Keeping one direction of a positive remainder for a sum of exponentials

(a) A particle in three dimensions has H = −∇² + V with V = −20e^(−r) + 2e^(−2r) (ħ²/2m = 1). E₀ is its lowest energy. Compare V with a solvable potential, then improve that bound by the Cauchy–Schwarz inequality.
(b) As in (a), with V = −20e^(−r) + 10e^(−2r).

Bounds are rounded outwards (lower ones down, upper ones up). Percentages come from the rounded numbers as printed.

(a) The ground state has no node, so work among s states. On u = rψ, with u(0) = 0, H acts as −u″ + Vu. Put z = 1 − e^(−r) ∈ (0, 1), so that z′ = 1 − z and V = −18 + 16z + 2z².

With the Hulthén potential V₀ = −4/z, H₀ has levels eₙ = −(4 + (n + 1)²)²/(2n + 2)² while (n + 1)² < 4, and a continuum from −4. It has φ = z e^(−3r/2) at energy e₀ = −25/4 and a gap Δ = 9/4 above it. The remainder P = V − V₀ + 2 is nonnegative,
  z(V − V₀ + 2) = 4 − 16z + 16z² + 2z³ = 16(z − 1/2)² + 2z³ ≥ 0
and dropping it gives E₀ ≥ −25/4 − 2 = −33/4.

Keep instead P ≥ |Pφ⟩⟨Pφ|/⟨P⟩ and H₀ ≥ e₀ + Δ(1 − |φ⟩⟨φ|). Their sum exceeds e₀ by at least the lower eigenvalue δ of a 2 × 2 matrix on the span of φ and Pφ, with trace Δ + ⟨P²⟩/⟨P⟩ and determinant Δ⟨P⟩. Averaging over the normalized φ², ⟨zⁿ⁺¹⟩/⟨zⁿ⟩ = (n + 3)/(n + 6), so ⟨1/z²⟩ = 10, ⟨1/z⟩ = 5/2, ⟨z⟩ = 1/2, ⟨z²⟩ = 2/7, ⟨z³⟩ = 5/28 and ⟨z⁴⟩ = 5/42. Then
  ⟨P⟩ = ⟨4/z − 16 + 16z + 2z²⟩ = 10 − 16 + 8 + 4/7 = 18/7
  ⟨P²⟩ = ⟨16/z² − 128/z + 384 − 496z + 192z² + 64z³ + 4z⁴⟩ = 160 − 320 + 384 − 248 + 384/7 + 80/7 + 10/21 = 898/21
  trace = 9/4 + (898/21)/(18/7) = 2039/108 and determinant = 81/14
so E₀ ≥ −33/4 + δ = −33/4 + 2039/216 − √((2039/216)² − 81/14) > −7.94. From above, φ itself gives E₀ ≤ −33/4 + 18/7 = −159/28 < −5.67.

Take u = (1 + 5z)φ with φ = z e^(−2r), so that u′/φ = 1/z + 7 − 20z. Averaging over the normalized φ², ⟨zⁿ⁺¹⟩/⟨zⁿ⟩ = (n + 3)/(n + 7), so ⟨1/z²⟩ = 15, ⟨1/z⟩ = 3, ⟨z⟩ = 3/7, ⟨z²⟩ = 3/14, ⟨z³⟩ = 5/42 and ⟨z⁴⟩ = 1/14. Then
  norm = ⟨1 + 10z + 25z²⟩ = 1 + 30/7 + 75/14 = 149/14
  kinetic = ⟨1/z² + 14/z + 9 − 280z + 400z²⟩ = 15 + 42 + 9 − 120 + 600/7 = 222/7
  potential = ⟨−18 − 164z − 288z² + 420z³ + 50z⁴⟩ = −18 − 492/7 − 432/7 + 50 + 25/7 = −675/7
and E₀ ≤ (222/7 − 675/7)/(149/14) = −906/149 < −6.08.

So −7.94 ≤ E₀ ≤ −6.08, a gap of 30% of the binding energy. Numerically (uncertified) E₀ ≈ −6.101. On the same scale the lower bounds −8.25 and −7.94 miss it by 35% and 30%, and the upper bounds −5.67 and −6.08 by 7.1% and 0.34%. The projection recovers 14% of what dropping P lost. Temple's inequality can't use this φ and this gap, because ⟨P⟩ ≥ Δ.

(b) Put z = 1 − e^(−r) ∈ (0, 1), so that z′ = 1 − z and V = 10z² − 10.

With the Hulthén potential V₀ = −3/z, H₀ has levels eₙ = −(3 + (n + 1)²)²/(2n + 2)² while (n + 1)² < 3, and a continuum from −3. It has φ = z e^(−r) at energy e₀ = −4 and a gap Δ = 1 above it. The remainder P = V − V₀ + 8/5 is nonnegative,
  z(V − V₀ + 8/5) = 3 − 42z/5 + 10z³ = 10z(z − 3/5)² + 12(z − 1/2)² ≥ 0
and dropping it gives E₀ ≥ −4 − 8/5 = −28/5.

Averaging over the normalized φ², ⟨zⁿ⁺¹⟩/⟨zⁿ⟩ = (n + 3)/(n + 5), so ⟨1/z²⟩ = 6, ⟨1/z⟩ = 2, ⟨z⟩ = 3/5, ⟨z²⟩ = 2/5 and ⟨z⁴⟩ = 3/14. Then
  ⟨P⟩ = ⟨3/z − 42/5 + 10z²⟩ = 6 − 42/5 + 4 = 8/5
  ⟨P²⟩ = ⟨9/z² − 252/(5z) + 1764/25 + 60z − 168z² + 100z⁴⟩ = 54 − 504/5 + 1764/25 + 36 − 336/5 + 150/7 = 2448/175
  trace = 1 + (2448/175)/(8/5) = 341/35 and determinant = 8/5
so E₀ ≥ −28/5 + δ = −28/5 + 341/70 − √((341/70)² − 8/5) > −5.433. From above, φ itself gives E₀ ≤ −28/5 + 8/5 = −4.

Take u = (1 + 4z)φ with φ = z e^(−3r/2), so that u′/φ = 1/z + 11/2 − 14z. Averaging over the normalized φ², ⟨zⁿ⁺¹⟩/⟨zⁿ⟩ = (n + 3)/(n + 6), so ⟨1/z²⟩ = 10, ⟨1/z⟩ = 5/2, ⟨z⟩ = 1/2, ⟨z²⟩ = 2/7, ⟨z³⟩ = 5/28 and ⟨z⁴⟩ = 5/42. Then
  norm = ⟨1 + 8z + 16z²⟩ = 1 + 4 + 32/7 = 67/7
  kinetic = ⟨1/z² + 11/z + 9/4 − 154z + 196z²⟩ = 10 + 55/2 + 9/4 − 77 + 56 = 75/4
  potential = ⟨−10 − 80z − 150z² + 80z³ + 160z⁴⟩ = −10 − 40 − 300/7 + 100/7 + 400/21 = −1250/21
and E₀ ≤ (75/4 − 1250/21)/(67/7) = −3425/804 < −4.259.

So −5.433 ≤ E₀ ≤ −4.259, a gap of 27% of the binding energy. Numerically (uncertified) E₀ ≈ −4.2859. On the same scale the lower bounds −5.600 and −5.433 miss it by 31% and 27%, and the upper bounds −4.000 and −4.259 by 6.7% and 0.63%. The projection recovers 13% of what dropping P lost. Temple's inequality can't use this φ and this gap, because ⟨P⟩ ≥ Δ.